Ground-state bootstrap of four planar rotors with gear-like coupling

The angles φⱼ have period 2π, and nⱼ = −i ∂/∂φⱼ has no cut-off. H = n₁² + 2n₂² + 2n₃² + n₄² + V, with
  V = −0.5 cos(φ₁ + φ₃) − 0.5 cos(φ₂ + φ₄) − 0.5 cos(2φ₂ + φ₃) − 0.5 cos(2φ₃ + φ₄).
Bound the ground energy E₀ on both sides.

Bounds are rounded outwards (lower ones down, upper ones up). Gaps and growth factors come from the printed numbers.

The ground state is invariant under (φ₁, φ₂, φ₃, φ₄) → (−φ₁, −φ₂, −φ₃, −φ₄). For an angle θ, write i[H, θ] = 2κm with [θ, m] = i, and V′ = i[m, V]. The stationarity of m sin tθ is the recursion 2κt⟨m cos tθ m⟩ = ⟨V′ sin tθ⟩ − ½κt³⟨cos tθ⟩. For instance, at t = 1:
  θ = φ₁ + φ₃: κ = 3, m = (n₁ + 2n₃)/3, V′ = (3 sin(φ₁ + φ₃) + 2 sin(2φ₂ + φ₃) + 4 sin(2φ₃ + φ₄))/6
    ⟨m cos θ m⟩ = (3 − 18⟨cos(φ₁ + φ₃)⟩ + 4⟨cos(φ₁ − φ₃ − φ₄)⟩ + 2⟨cos(φ₁ − 2φ₂)⟩ − 3⟨cos(2φ₁ + 2φ₃)⟩ − 2⟨cos(φ₁ + 2φ₂ + 2φ₃)⟩ − 4⟨cos(φ₁ + 3φ₃ + φ₄)⟩)/72
  θ = 2φ₂ + φ₃: κ = 10, m = 0.4n₂ + 0.2n₃, V′ = 0.1 sin(φ₁ + φ₃) + 0.2 sin(φ₂ + φ₄) + 0.5 sin(2φ₂ + φ₃) + 0.2 sin(2φ₃ + φ₄)
    ⟨m cos θ m⟩ = (5 + ⟨cos(φ₁ − 2φ₂)⟩ − 100⟨cos(2φ₂ + φ₃)⟩ + 2⟨cos(φ₂ + φ₃ − φ₄)⟩ + 2⟨cos(2φ₂ − φ₃ − φ₄)⟩ − ⟨cos(φ₁ + 2φ₂ + 2φ₃)⟩ − 2⟨cos(3φ₂ + φ₃ + φ₄)⟩ − 5⟨cos(4φ₂ + 2φ₃)⟩ − 2⟨cos(2φ₂ + 3φ₃ + φ₄)⟩)/400

For a real periodic F, H is the local energy ε = (H exp F)/exp F plus a positive form in the operators ∂ⱼ − ∂ⱼF. Take
  F = 0.15 cos(φ₁ + φ₃) + 0.15 cos(φ₂ + φ₄) + 0.05 cos(2φ₂ + φ₃) + 0.05 cos(2φ₃ + φ₄)
  ∂₁F = −0.15 sin(φ₁ + φ₃)
  ∂₂F = −0.15 sin(φ₂ + φ₄) − 0.1 sin(2φ₂ + φ₃)
  ∂₃F = −0.15 sin(φ₁ + φ₃) − 0.05 sin(2φ₂ + φ₃) − 0.1 sin(2φ₃ + φ₄)
  ∂₄F = −0.15 sin(φ₂ + φ₄) − 0.05 sin(2φ₃ + φ₄)
  ε = −0.09125 − 0.05 cos(φ₁ + φ₃) − 0.05 cos(φ₂ + φ₄) − 0.03 cos(φ₁ − φ₃ − φ₄) − 0.015 cos(φ₁ − 2φ₂) − 0.03 cos(φ₂ + φ₃ − φ₄) − 0.0075 cos(φ₂ − 2φ₃) − 0.05 cos(2φ₃ + φ₄) + 0.03375 cos(2φ₁ + 2φ₃) + 0.03375 cos(2φ₂ + 2φ₄) − 0.01 cos(2φ₂ − φ₃ − φ₄) + 0.015 cos(φ₁ + 2φ₂ + 2φ₃) + 0.03 cos(φ₁ + 3φ₃ + φ₄) + 0.03 cos(3φ₂ + φ₃ + φ₄) + 0.0075 cos(φ₂ + 2φ₃ + 2φ₄) + 0.0125 cos(4φ₂ + 2φ₃) + 0.01 cos(2φ₂ + 3φ₃ + φ₄) + 0.01125 cos(4φ₃ + 2φ₄)
A sum of squares proves ε ≥ −0.39, so E₀ ≥ −0.39.

At level L, an operator O combines products of up to L of V's exponentials, and of up to L − 1 with one nⱼ. Every state has ⟨O†O⟩ ≥ 0, and the ground state is stationary and has ⟨O†[H, O]⟩ ≥ 0 too. The least and greatest ⟨H⟩ that they allow bound E₀, by exactly checked semidefinite duals. The gap is from the lower bound to the best trial energy, relative to the energy gained from V, −E₀ ≈ 0.109.

L | operators | lower, from ⟨O†O⟩ alone | lower | upper | gap | seconds
1 | 13 | −0.2439 | −0.1345 | none | 0.23 | 0.1
2 | 77 | −0.10968 | −0.109106 | 19.4432 | 3.1×10⁻⁴ | 30

Trial states give E₀ ≤ 0 (a product state) and E₀ ≤ −0.109072 (all |nⱼ| ≤ 6). With constraints left out at level 2:

restriction | lower | distance from the best trial energy grows by
no exponential multiplies an nⱼ | −0.1103 | ×36
⟨O†[H, O]⟩ ≥ 0 only at level 1, stationarity kept | −0.10958 | ×15
no new operator uses φ₁ + φ₃ | −0.1118 | ×80

The constraints bound other means too. The last column is uncertified, and in the product state all these means are within 10⁻⁴ of zero.

mean of | certified at level 2, with ⟨H⟩ ≤ the trial energy | an optimum of ⟨O†O⟩ ≥ 0 at level 1
cos(φ₁ + φ₃) | [0.1628, 0.1645] | 0.31
cos(2φ₂ + φ₃) | [0.05043, 0.05071] | 0.14
cos(φ₂ + φ₄) | [0.1625, 0.1641] | 0.30
cos(2φ₃ + φ₄) | [0.05608, 0.05645] | 0.15

Second-order perturbation theory gives −0.109722, which is provably too low.